Critical couplings of the finite-range well (1 − r⁴)², from Birman–Schwinger traces

In the continuum in three dimensions, H = −∇² − g v(r) (ħ = 1, mass ½), with v(r) = (1 − r⁴)² for r < 1 and v = 0 beyond. Bound states with ℓ = 3 appear at couplings g₁ < g₂ < …. Bound the first two from the sums Tₙ = Σⱼ gⱼ⁻ⁿ, then repeat for ℓ = 4 and for ℓ = 5.

Bounds are rounded outwards (lower ones down, upper ones up). Percentages come from the printed numbers.

At zero energy the radial function is r³f, with f″ + 8f′/r = −g v f and f(0) = 1. It joins 1/r⁴ at r = 1 when the Jost function D(g) = f(1) + f′(1)/7 vanishes. In f = Σ(−g)ⁿfₙ, with f₀ = 1, the step from v fₙ to fₙ₊₁ turns r^p into r^(p+2)/((p + 2)(p + 9)). With D = Σ(−g)ⁿdₙ, so that dₙ₊₁ = ∫₀¹ r v fₙ dr/7:

v f₀ = 1 − 2r⁴ + r⁸
f₁ = r²/18 − r⁶/39 + r¹⁰/170
d₁ = 1/14 − 1/21 + 1/70 = 4/105 ≈ 0.03809524
v f₁ = r²/18 − 16r⁶/117 + 1121r¹⁰/9945 − 124r¹⁴/3315 + r¹⁸/170
f₂ = r⁴/792 − 2r⁸/1755 + 59r¹²/119340 − 31r¹⁶/304980 + r²⁰/91800
d₂ = 1/504 − 2/819 + 1121/835380 − 31/92820 + 1/23800 = 2473/4176900 ≈ 0.0005920659
d₃ ≈ 5.169560×10⁻⁶, d₄ ≈ 2.921580×10⁻⁸, d₅ ≈ 1.160895×10⁻¹⁰, d₆ ≈ 3.427041×10⁻¹³

Decimals are shown rounded, and later steps use unrounded values. D is the determinant Π(1 − g/gⱼ) of a positive kernel, so T₁ = d₁, T₂ = d₁T₁ − 2d₂, and so on by Newton's identities:

T₂ = 16/11025 − 2473/2088450 = 781/2923830 ≈ 0.0002671154
T₃ = 1562/153501075 − 2473/109643625 + 5592707/360617882625 ≈ 3.129613×10⁻⁶
T₄ ≈ 1.19223339×10⁻⁷ − 1.58149912×10⁻⁷ + 1.96935607×10⁻⁷ − 1.16863182×10⁻⁷ ≈ 4.114585×10⁻⁸
T₅ ≈ 5.628578×10⁻¹⁰, T₆ ≈ 7.822107×10⁻¹²

Positivity means Tₙ^(−1/n) < g₁ < Tₙ₋₁/Tₙ. By Bonferroni's inequalities, the first zero of D cut off at order n is a lower bound for odd n and an upper one for even n. A validated node count gives 71.092 < g₁ < 71.093, and brackets give each printed bound's relative error, from the middle of that interval.

n | Tₙ^(−1/n) | Tₙ₋₁/Tₙ | zero at order n
1 | 26.2 (63%) | none | 26.2 (63%)
2 | 61.1 (14%) | 142.7 (101%) | none
3 | 68.3 (3.9%) | 85.4 (20%) | 45.8 (36%)
4 | 70.21 (1.2%) | 76.1 (7.0%) | none
5 | 70.78 (0.44%) | 73.2 (3.0%) | 63.4 (11%)
6 | 70.97 (0.17%) | 71.96 (1.2%) | none

Four traces also define a 2×2 Ritz problem, (T₁ − gT₂)(T₃ − gT₄) = (T₂ − gT₃)², or g² − 611.5065g + 40020.15 = 0. Its roots G₁ ≈ 74.5285 and G₂ ≈ 536.98 give g₁ ≤ 74.6, 1.4 times closer than T₃/T₄, and g₂ ≤ 537. Taking G₂⁻⁴ ≈ 1.20×10⁻¹¹ out of T₄ raises that trace's bound from 70.2131 to g₁ ≥ 70.2182, which removes 0.58% of its error. Taking G₁⁻³ ≈ 2.4156×10⁻⁶ out of T₃ gives g₂ ≥ 111, which is 28% below the node count's g₂ ≈ 154.41.

For ℓ = 4, the divisor is (p + 2)(p + 11) and D = f(1) + f′(1)/9:
v f₀ = 1 − 2r⁴ + r⁸
f₁ = r²/22 − r⁶/45 + r¹⁰/190
d₁ = 1/18 − 1/27 + 1/90 = 4/135 ≈ 0.02962963
v f₁ = r²/22 − 56r⁶/495 + 179r¹⁰/1881 − 28r¹⁴/855 + r¹⁸/190
f₂ = r⁴/1144 − 7r⁸/8415 + 179r¹²/474012 − 7r¹⁶/85500 + r²⁰/110200
d₂ = 1/792 − 7/4455 + 179/203148 − 7/30780 + 1/34200 = 1901/5078700 ≈ 0.0003743084
d₃ ≈ 2.742113×10⁻⁶, d₄ ≈ 1.331427×10⁻⁸
T₂ = 16/18225 − 1901/2539350 = 197/1523610 ≈ 0.0001292982
T₃ = 394/102843675 − 1901/171406125 + 1623643831/197371353304125 ≈ 9.667782×10⁻⁷
T₄ ≈ 2.8645280×10⁻⁸ − 4.8397393×10⁻⁸ + 8.1247801×10⁻⁸ − 5.3257082×10⁻⁸ ≈ 8.238606×10⁻⁹
Then g² − 912.1401g + 91343.01 = 0, so 104.9 ≤ g₁ ≤ 114.6 and, from T₃, 149 ≤ g₂ ≤ 798.

For ℓ = 5, the divisor is (p + 2)(p + 13) and D = f(1) + f′(1)/11:
v f₀ = 1 − 2r⁴ + r⁸
f₁ = r²/26 − r⁶/51 + r¹⁰/210
d₁ = 1/22 − 1/33 + 1/110 = 4/165 ≈ 0.02424242
v f₁ = r²/26 − 64r⁶/663 + 1913r¹⁰/23205 − 52r¹⁴/1785 + r¹⁸/210
f₂ = r⁴/1560 − 8r⁸/12597 + 1913r¹²/6404580 − 13r¹⁶/192780 + r²⁰/130200
d₂ = 1/1144 − 8/7293 + 1913/3063060 − 13/78540 + 1/46200 = 359/1392300 ≈ 0.0002578467
d₃ ≈ 1.625856×10⁻⁶, d₄ ≈ 6.914027×10⁻⁹
T₂ = 16/27225 − 359/696150 = 1213/16846830 ≈ 0.00007200168
T₃ = 2426/1389863475 − 359/57432375 + 2629882579/539179214198625 ≈ 3.722321×10⁻⁷
T₄ ≈ 9.0238085×10⁻⁹ − 1.85653967×10⁻⁸ + 3.94146804×10⁻⁸ − 2.76561091×10⁻⁸ ≈ 2.216983×10⁻⁹
Then g² − 1278.786g + 182231.2 = 0, so 145.7 ≤ g₁ ≤ 164 and, from T₃, 191 ≤ g₂ ≤ 1116.

In these two cases node counts give g₁ ≈ 107.15 and 150.13, and g₂ ≈ 206.50 and 265.44, so g₂/g₁ goes from 2.17 to 1.93 and 1.77. Bargmann's 1/T₁ now falls short of g₁ by 69% and 73%, and T₂^(−1/2) by 18% and 22%. These intervals don't order the second ℓ = 3 level and the first ℓ = 5 level, which the node count puts at g ≈ 154.41 and 150.13.